Density-matrix bounds for HNF as the N–F bond stretches, (5e, 5o)

The model geometry is Cs, with these bond lengths in Å: N–F 1.34; N–H 1.04. Angle: H–N–F 101°. From there N–F is set to r = 1.1, 1.34, 1.6, 1.9, 2.3, 2.7 and 3.4 Å, the pieces moving rigidly. At each point H is the Coulomb Hamiltonian of 5 electrons in the 5 natural orbitals of a ²A″ CASSCF/cc-pVDZ solution, with 6 inner orbitals (5 a′, 1 a″) kept full. This finite model is defined by its integrals in double precision, and its lower bounds say nothing about the continuum.

Orbitals at 1.34 Å (Cs labels; main atomic weights):
1 (a′): σ(N–H); N 2p 56%, H 1s 36%
2 (a′): σ(N–F); F 2p 63%, N 2p 34%
3 (a″): N 2pπ
4 (a′): σ*(N–F); N 2p 48%, F 2p 29%
5 (a′): σ*(N–H); H 1s 55%, N 2p 32%

E(r) is H's lowest doublet eigenvalue, in millihartree (mEh) from −154.358 hartree. The correlation energy will mean its depth below Φ, the high-spin determinant of these orbitals with most weight in that state. How do the lower bounds hold up along this path, and what do they prove about its shape?

Energy bounds are rounded outwards (lower ones down, upper ones up). The gaps and percentages that follow come from the printed numbers, and are rounded up where marked ≤.

⟨H⟩ is linear in the one- and two-electron density matrices (the moments), so its minimum under conditions that every state obeys is a lower bound, here certified in interval arithmetic. The minimizing moments are called the optimum. With annihilators a, occupations n = a†a and their total N, ⟨B†B⟩ ≥ 0 for any linear combination B of monomials aa (D), a†a† (Q) or a†a (G). For aaa (T1) or a†aa (T2), the three-electron terms cancel in ⟨B†B + BB†⟩ ≥ 0. With S_z = S = 1/2, the sum rules are ⟨X(N↑ − 3)⟩ = ⟨X(N↓ − 2)⟩ = ⟨XS₊⟩ = 0 for X = 1 or a†a.

Full CI gives the trial state Ψ (²A″), which is numerically exact, so the gaps below are the lower bounds' own slack.
r | natural occupations | weight of Φ | correlation energy | E ≤
1.1 Å | 1.99 1.97 1.00 0.03 0.01 | 0.98 | 43.9 | 33.816
1.34 Å | 1.97 1.96 1.00 0.04 0.02 | 0.97 | 59.4 | −59.504
1.6 Å | 1.97 1.89 1.00 0.11 0.03 | 0.93 | 85.1 | −49.531
1.9 Å | 1.97 1.70 1.00 0.30 0.03 | 0.82 | 133 | −21.745
2.3 Å | 1.97 1.36 1.00 0.64 0.03 | 0.60 | 218 | −3.626
2.7 Å | 1.97 1.16 1.00 0.84 0.03 | 0.46 | 287 | 0.893
3.4 Å | 1.97 1.03 1.00 0.97 0.03 | 0.39 | 355 | 2.609
At 2.3 Å, 2.7 Å and 3.4 Å, Φ is a poor reference. It may lie well above the Hartree–Fock determinant, which would make the relative gaps there look smaller.

Lower bounds, with each gap as a share of the correlation energy:
r | DQ | DQG | DQG+T1 | DQG+T1+T2
1.1 Å | −10.1 (100%) | 32.629 (2.7%) | 33.750 (0.15%) | 33.814 (≤ 0.0046%)
1.34 Å | −123.0 (107%) | −61.279 (3.0%) | −59.668 (0.28%) | −59.515 (0.019%)
1.6 Å | −117.9 (80%) | −52.14 (3.1%) | −49.809 (0.33%) | −49.548 (0.020%)
1.9 Å | −91.8 (53%) | −25.01 (2.5%) | −22.083 (0.25%) | −21.767 (0.017%)
2.3 Å | −78.1 (34%) | −6.71 (1.4%) | −3.839 (0.098%) | −3.635 (0.0041%)
2.7 Å | −76.9 (27%) | −1.38 (0.79%) | 0.777 (0.040%) | 0.890 (0.0010%)
3.4 Å | −78.9 (23%) | 1.114 (0.42%) | 2.520 (0.025%) | 2.608 (≤ 0.00029%)
mean seconds | 0.05 | 0.09 | 0.1 | 0.7

Next is the DQG optimum, uncertified. An eigenvalue is the least value of a condition's mean square over B with coefficients of norm 1 (– if above −10⁻⁵).
r | DQG gap | largest difference from Ψ's occupations | T1 eigenvalue | T2 eigenvalue | gap closed by T1
1.1 Å | 1.187 | 0.0006 | −0.0011 | −0.0018 | 94%
1.34 Å | 1.775 | 0.0018 | −0.0021 | −0.0037 | 91%
1.6 Å | 2.609 | 0.0032 | −0.0038 | −0.0060 | 89%
1.9 Å | 3.265 | 0.0034 | −0.0053 | −0.0086 | 90%
2.3 Å | 3.084 | 0.0057 | −0.0062 | −0.0097 | 93%
2.7 Å | 2.273 | 0.012 | −0.0063 | −0.0095 | 95%
3.4 Å | 1.495 | 0.011 | −0.0079 | −0.010 | 94%

At 1.34 Å, Ψ has the leading weights |22100⟩ 0.967, |20120⟩ 0.016, |02102⟩ 0.0089 (digits are occupations of that point's natural orbitals, in order). The DQG optimum violates T1, for example on orbitals 1 [σ(N–H)], 2 [σ(N–F)], 4 [σ*(N–F)] and 5 [σ*(N–H)]. Take B₁ = a₅↓a₅↑a₂↑, B₂ = a₅↓a₄↑a₁↑ and B₃ = a₅↓a₄↑a₂↑ (braces are anticommutators).
rounded mean of | Ψ | DQG
{B₁†, B₁} = n₂↑n₅↑n₅↓ + (1−n₂↑)(1−n₅↑)(1−n₅↓) = 1 − n₂↑ − n₅↑ − n₅↓ + n₂↑n₅↑ + n₂↑n₅↓ + n₅↑n₅↓ | 0.0255 | 0.0247
{B₂†, B₂} = n₁↑n₄↑n₅↓ + (1−n₁↑)(1−n₄↑)(1−n₅↓) | 0.0021 | 0.0020
{B₃†, B₃} = n₂↑n₄↑n₅↓ + (1−n₂↑)(1−n₄↑)(1−n₅↓) | 0.0011 | 0.0009
{B₁†, B₂} = [n₅↓ + (1−n₅↓)]a†₂↑a†₅↑a₄↑a₁↑ = a†₂↑a†₅↑a₄↑a₁↑ | −0.0052 | −0.0071
{B₁†, B₃} = [n₂↑n₅↓ − (1−n₂↑)(1−n₅↓)]a†₅↑a₄↑ = −(1 − n₂↑ − n₅↓)a†₅↑a₄↑ | 0.0047 | 0.0045
{B₂†, B₃} = [n₄↑n₅↓ − (1−n₄↑)(1−n₅↓)]a†₁↑a₂↑ = −(1 − n₄↑ − n₅↓)a†₁↑a₂↑ | −0.0007 | 0.0000
For B = B₁ + 2B₂ − 2B₃, the last column gives ⟨B†B + BB†⟩ = 0.0247 + 4×0.0020 + 4×0.0009 − 4×0.0071 − 4×0.0045 − 8×0.0000 = −0.0101, against 0.0043 in Ψ. Alone, this 3×3 block gives E ≥ −61.241, closing 2.1% of the gap.

That optimum also violates T2, for example on orbitals 1 [σ(N–H)], 2 [σ(N–F)] and 5 [σ*(N–H)]. Take B₁ = a†₂↑a₅↑a₁↓ and B₂ = a†₂↑a₅↑a₂↓.
rounded mean of | Ψ | DQG
{B₁†, B₁} = n₁↓(1−n₂↑)n₅↑ + (1−n₁↓)n₂↑(1−n₅↑) = n₂↑ − n₁↓n₂↑ + n₁↓n₅↑ − n₂↑n₅↑ | 0.00232 | 0.00195
{B₂†, B₂} = (1−n₂↑)n₂↓n₅↑ + n₂↑(1−n₂↓)(1−n₅↑) | 0.00190 | 0.00094
{B₁†, B₂} = [(1−n₂↑)n₅↑ − n₂↑(1−n₅↑)]a†₁↓a₂↓ = −(n₂↑ − n₅↑)a†₁↓a₂↓ | 0.00110 | 0.00177
In the last column the cross term's size exceeds the Cauchy–Schwarz limit √(0.00195×0.00094) = 0.00135. For B = B₁ − B₂, ⟨B†B + BB†⟩ = 0.00195 + 0.00094 − 2×0.00177 = −0.00065, against 0.00202 in Ψ. Alone, this 2×2 block gives E ≥ −61.276, closing 0.2% of the gap.

At 1.9 Å, where the DQG gap is largest in mEh, Ψ has the leading weights |22100⟩ 0.819, |20120⟩ 0.130, |21110⟩ 0.035. The DQG optimum violates T2, for example on orbitals 1 [σ(N–H)], 3 [N 2pπ] and 5 [σ*(N–H)]. Take B₁ = a†₃↓a₅↓a₅↑ and B₂ = a†₃↑a₅↑a₁↑.
rounded mean of | Ψ | DQG
{B₁†, B₁} = (1−n₃↓)n₅↑n₅↓ + n₃↓(1−n₅↑)(1−n₅↓) = n₃↓ − n₃↓n₅↑ − n₃↓n₅↓ + n₅↑n₅↓ | 0.0337 | 0.0345
{B₂†, B₂} = n₁↑(1−n₃↑)n₅↑ + (1−n₁↑)n₃↑(1−n₅↑) | 0.0021 | 0.0003
{B₁†, B₂} = −[n₅↑ + (1−n₅↑)]a†₃↑a†₅↓a₃↓a₁↑ = −a†₃↑a†₅↓a₃↓a₁↑ | 0.0071 | 0.0102
In the last column the cross term's size exceeds the Cauchy–Schwarz limit √(0.0345×0.0003) = 0.0032. For B = B₁ − 3B₂, ⟨B†B + BB†⟩ = 0.0345 + 9×0.0003 − 6×0.0102 = −0.0240, against 0.0100 in Ψ. Alone, this 2×2 block gives E ≥ −24.62, closing 12% of the gap.

That optimum also violates T1, for example on orbitals 1 [σ(N–H)], 3 [N 2pπ] and 5 [σ*(N–H)]. Take B₁ = a₅↓a₅↑a₃↑ and B₂ = a₅↑a₃↓a₁↑.
rounded mean of | Ψ | DQG
{B₁†, B₁} = n₃↑n₅↑n₅↓ + (1−n₃↑)(1−n₅↑)(1−n₅↓) = 1 − n₃↑ − n₅↑ − n₅↓ + n₃↑n₅↑ + n₃↑n₅↓ + n₅↑n₅↓ | 0.0337 | 0.0349
{B₂†, B₂} = n₁↑n₃↓n₅↑ + (1−n₁↑)(1−n₃↓)(1−n₅↑) | 0.0021 | 0.0002
{B₁†, B₂} = −[n₅↑ + (1−n₅↑)]a†₃↑a†₅↓a₃↓a₁↑ = −a†₃↑a†₅↓a₃↓a₁↑ | 0.0071 | 0.0102
In the last column the cross term's size exceeds the Cauchy–Schwarz limit √(0.0349×0.0002) = 0.0026. For B = B₁ − 3B₂, ⟨B†B + BB†⟩ = 0.0349 + 9×0.0002 − 6×0.0102 = −0.0245, against 0.0100 in Ψ. Alone, this 2×2 block gives E ≥ −24.74, closing 8.3% of the gap.

At 3.4 Å, Ψ has the leading weights |22100⟩ 0.387, |20120⟩ 0.353, |21110⟩ 0.245. The DQG optimum violates T2, for example on orbitals 1 [σ(N–H)], 2 [σ(N–F)], 4 [σ*(N–F)] and 5 [σ*(N–H)]. Take B₁ = a†₂↓a₅↓a₁↓ and B₂ = a†₄↑a₅↓a₁↑.
rounded mean of | Ψ | DQG
{B₁†, B₁} = n₁↓(1−n₂↓)n₅↓ + (1−n₁↓)n₂↓(1−n₅↓) = n₂↓ − n₁↓n₂↓ + n₁↓n₅↓ − n₂↓n₅↓ | 0.0025 | 0.0013
{B₂†, B₂} = n₁↑(1−n₄↑)n₅↓ + (1−n₁↑)n₄↑(1−n₅↓) | 0.0007 | 0.0000
{B₁†, B₂} = −[n₅↓ + (1−n₅↓)]a†₁↓a†₄↑a₂↓a₁↑ = −a†₁↓a†₄↑a₂↓a₁↑ | 0.0000 | −0.0045
In the last column B₂ has a mean square of about zero, which by Cauchy–Schwarz leaves no room for such a cross term. For B = B₁ + B₂, ⟨B†B + BB†⟩ = 0.0013 + 0.0000 − 2×0.0045 = −0.0077, against 0.0032 in Ψ. Alone, this 2×2 block, the better of two tried, gives E ≥ 1.305, closing 13% of the gap.

One point's lower bound and another's upper bound enclose E(3.4 Å) − E(1.34 Å), which the trial energies put at 62.113.
conditions | at least | at most | width over that
DQG | 1.114 − (−59.504) = 60.618 | 2.609 − (−61.279) = 63.888 | 5.3%
DQG+T1 | 2.520 − (−59.504) = 62.024 | 2.609 − (−59.668) = 62.277 | 0.41%
DQG+T1+T2 | 2.608 − (−59.504) = 62.112 | 2.609 − (−59.515) = 62.124 | 0.019%
DQG proves that 1.34 Å is the lowest of these points in this orbital space, whereas DQ cannot rule out 1.6 Å, 1.9 Å, 2.3 Å, 2.7 Å or 3.4 Å.